Bounds on ground-state correlations in the attractive Hubbard model on the zigzag ladder at n = 1

Spin-½ electrons move on an infinite one-dimensional lattice. The bonds are of two types:
  α (first neighbours): j–(j+1), with t = 1
  β (second neighbours): j–(j+2), with t = −1
Each site has four bonds.

  H = −Σ_bonds t T_ij + Σ_sites U d_i,

with T_ij = Σ_σ (c†_iσ c_jσ + h.c.), n_i = n_i↑ + n_i↓ and d_i = n_i↑ n_i↓. Here U = −3. There is n = 1 electron per site, and e is the ground-state energy per site. What can be proved about ⟨d_0⟩ and ⟨S_0·S_2⟩, with S_i the spin at i, and about other local means, in any ground state averaged over the translations and point symmetries of H?

Bounds and proved ranges are rounded outwards (lower ends down, upper ends up), and a tiny safety margin can shift even round values. Percentages and ratios come from the printed numbers.

Averaging also over spin rotations changes none of the means bounded here. The state's expectation values (moments) have the given density, and obey four more kinds of constraint. Minimizing and maximizing a mean over all symmetric moments that do so is a semidefinite program, whose dual certifies the range.

Positivity: ⟨O†O⟩ ≥ 0 for every O on one bond, and for all linear combinations of the following. Operators are taken from windows: those of radius 0 to 2, counted in bonds, around the site 0 hold 1, 5 and 9 sites. The largest supplies c_i; b_i. That of radius 1 supplies S_i; {n_i, n_i²}; c_i c_i; c†_i c_j; c_i c_j; ñ_i c_j; S_i c_j; c†_i c_j c_j; S_i S_j; S_i c_l; ñ_i c_l. Here a pair i, j is a bond; l is two bonds from i; ñ_i = n_i − 1; b_iσ = (2n_i,−σ − 1)c_iσ. Adjoints and all spin components are included. Positivity is also imposed for all O on the sites 0 1 2 3. These involve 729 moments and give e ≥ −2.5639.

Energy: a ground state lies below every trial state. Uncorrelated sites, filled at random so as to minimize just the on-site terms, have energy −1.5. A BCS state (on-site pair amplitudes up to 0.30) gives e ≤ −2.4250. Matrix-product states of bond dimension 16, 40 and 100 give e ≤ −2.4354, −2.4693 and −2.4790. So the moments' energy is held below −2.4790.

Stationarity: ⟨[H, O]⟩ = 0 for every number-conserving O. A search among O of low degree gave twelve independent equations with no new moments, raising the bound to −2.5631. Examples follow. We write P_ij = c†_i↑ c†_i↓ c_j↓ c_j↑ + h.c., X_ij = Σ_σ (c†_iσ c_jσ + h.c.) n_i,−σ, Y_ij = Σ_σ (c†_iσ c_jσ + h.c.)(n_i,−σ − n_j,−σ)², S_ij = ½ c†_i σ c_j + h.c. (σ being the Pauli matrices) and R_kij = c†_k↑ c†_k↓ (c_i↓ c_j↑ + c_j↓ c_i↑) + h.c.
O = Σ_σ n_i,−σ c†_iσ c_jσ − h.c., with i = 4, j = 2, gives after merging equivalent terms
  −4⟨d_2⟩ + ⟨X_23⟩ + ⟨n_2 n_4⟩ − 4⟨S_2·S_4⟩ − 2⟨P_24⟩ − 1.5⟨Y_24⟩ + ⟨X_14⟩ − ⟨X_04⟩ − 0.5⟨n_2 T_34⟩ + 2⟨S_2·S_34⟩ + ⟨R_234⟩ − 0.5⟨n_4 T_25⟩ + 2⟨S_4·S_25⟩ + ⟨R_425⟩ + 0.5⟨n_4 T_26⟩ − 2⟨S_4·S_26⟩ − ⟨R_426⟩ = 0.
Without stationarity, the moments found at the lowest and highest ⟨d_0⟩ make it 0.76 and −1.00.
O = Σ_σ n_i,−σ c†_iσ c_jσ − h.c., with i = 3, j = 2, gives after merging equivalent terms
  4⟨d_2⟩ − ⟨n_2 n_3⟩ + 4⟨S_2·S_3⟩ + 2⟨P_23⟩ − ⟨X_23⟩ − 1.5⟨Y_23⟩ + ⟨X_13⟩ − ⟨X_03⟩ + 0.5⟨n_1 T_23⟩ − 0.5⟨n_2 T_13⟩ − 2⟨S_1·S_23⟩ + 2⟨S_2·S_13⟩ − ⟨R_123⟩ + ⟨R_213⟩ + 0.5⟨n_3 T_25⟩ − 2⟨S_3·S_25⟩ − ⟨R_325⟩ = 0.
Without stationarity, the moments found at the lowest and highest ⟨d_0⟩ make it −0.42 and 0.68.

Stability: the state is a ground state of H − μN for some chemical potential μ, so ⟨O†[H − μN, O]⟩ ≥ 0. This is imposed for linear combinations of one-site operators from the window of radius 1. Since μ is unknown, they have to conserve N. For Hermitian O it is the sum rule ⟨[O, [H, O]]⟩ ≥ 0:
  O = d_0 gives 2⟨X_01⟩ − 2⟨X_02⟩ ≥ 0;
  O = n_0 gives 2⟨T_01⟩ − 2⟨T_02⟩ ≥ 0.

The table has the proved ranges as constraints are added, and then as some are weakened again.
constraints | ⟨d_0⟩ | ⟨S_0·S_2⟩ | seconds
single bonds and energy | 0.047 to 0.493 | −0.680 to 0.168 | 0.1
positivity and energy | 0.281 to 0.419 | −0.139 to −0.006 | 7
+ stationarity | 0.292 to 0.387 | −0.120 to −0.015 | 7
+ stability | 0.292 to 0.387 | −0.120 to −0.015 | 7
all four, with the mean-field ceiling −2.4250 | 0.274 to 0.398 | −0.137 to −0.003 | 6
no energy ceiling | 0.000 to 0.501 | −0.376 to 0.250 | 5
no energy ceiling and no stability | 0.000 to 0.501 | −0.415 to 0.250 | 5
For ⟨d_0⟩, stationarity narrows the range by 31%. With no ceiling it is 5.3 times as wide. For ⟨S_0·S_2⟩, stationarity narrows the range by 21%. With no ceiling it is 6.0 times as wide, and there stability cuts 5.9% of the range.

With all constraints, the proved ranges are these, beside uncertified values.
mean | bonds apart | proved range | best trial state | mean field
⟨d_0⟩ | 0 | 0.292 to 0.387 | 0.352 | 0.339
⟨T_01⟩ | 1 | 0.275 to 0.908 | 0.621 | 0.647
⟨T_02⟩ | 1 | −1.189 to −0.502 | −0.802 | −0.759
⟨T_04⟩ | 2 | −0.268 to 0.530 | 0.061 | 0.096
⟨T_03⟩ | 2 | −0.668 to −0.035 | −0.370 | −0.312
⟨S_0·S_2⟩ | 1 | −0.120 to −0.015 | −0.048 | −0.054
⟨S_0·S_1⟩ | 1 | −0.080 to 0.005 | −0.037 | −0.046
⟨S_0·S_4⟩ | 2 | −0.110 to 0.055 | −0.003 | −0.001
⟨S_0·S_3⟩ | 2 | −0.094 to 0.032 | −0.013 | −0.014
⟨n_0 n_1⟩ | 1 | 0.676 to 1.218 | 0.933 | 0.956
⟨n_0 n_2⟩ | 1 | 0.459 to 1.189 | 0.824 | 0.928
⟨n_0 n_4⟩ | 2 | 0.484 to 1.521 | 1.002 | 0.999
⟨n_0 n_3⟩ | 2 | 0.569 to 1.387 | 0.950 | 0.994
⟨P_01⟩ | 1 | −0.151 to 0.403 | 0.204 | 0.231
⟨P_02⟩ | 1 | −0.109 to 0.480 | 0.259 | 0.251
⟨P_03⟩ | 2 | −0.290 to 0.490 | 0.163 | 0.191

The sign of the spin correlation is antiferromagnetic for ⟨S_0·S_2⟩, and left open for ⟨S_0·S_1⟩, ⟨S_0·S_4⟩ and ⟨S_0·S_3⟩. The ranges exclude none of the mean-field values. The energy itself is known to 8.6% of the 0.9790 gained over the uncorrelated sites: −2.5631 ≤ e ≤ −2.4790.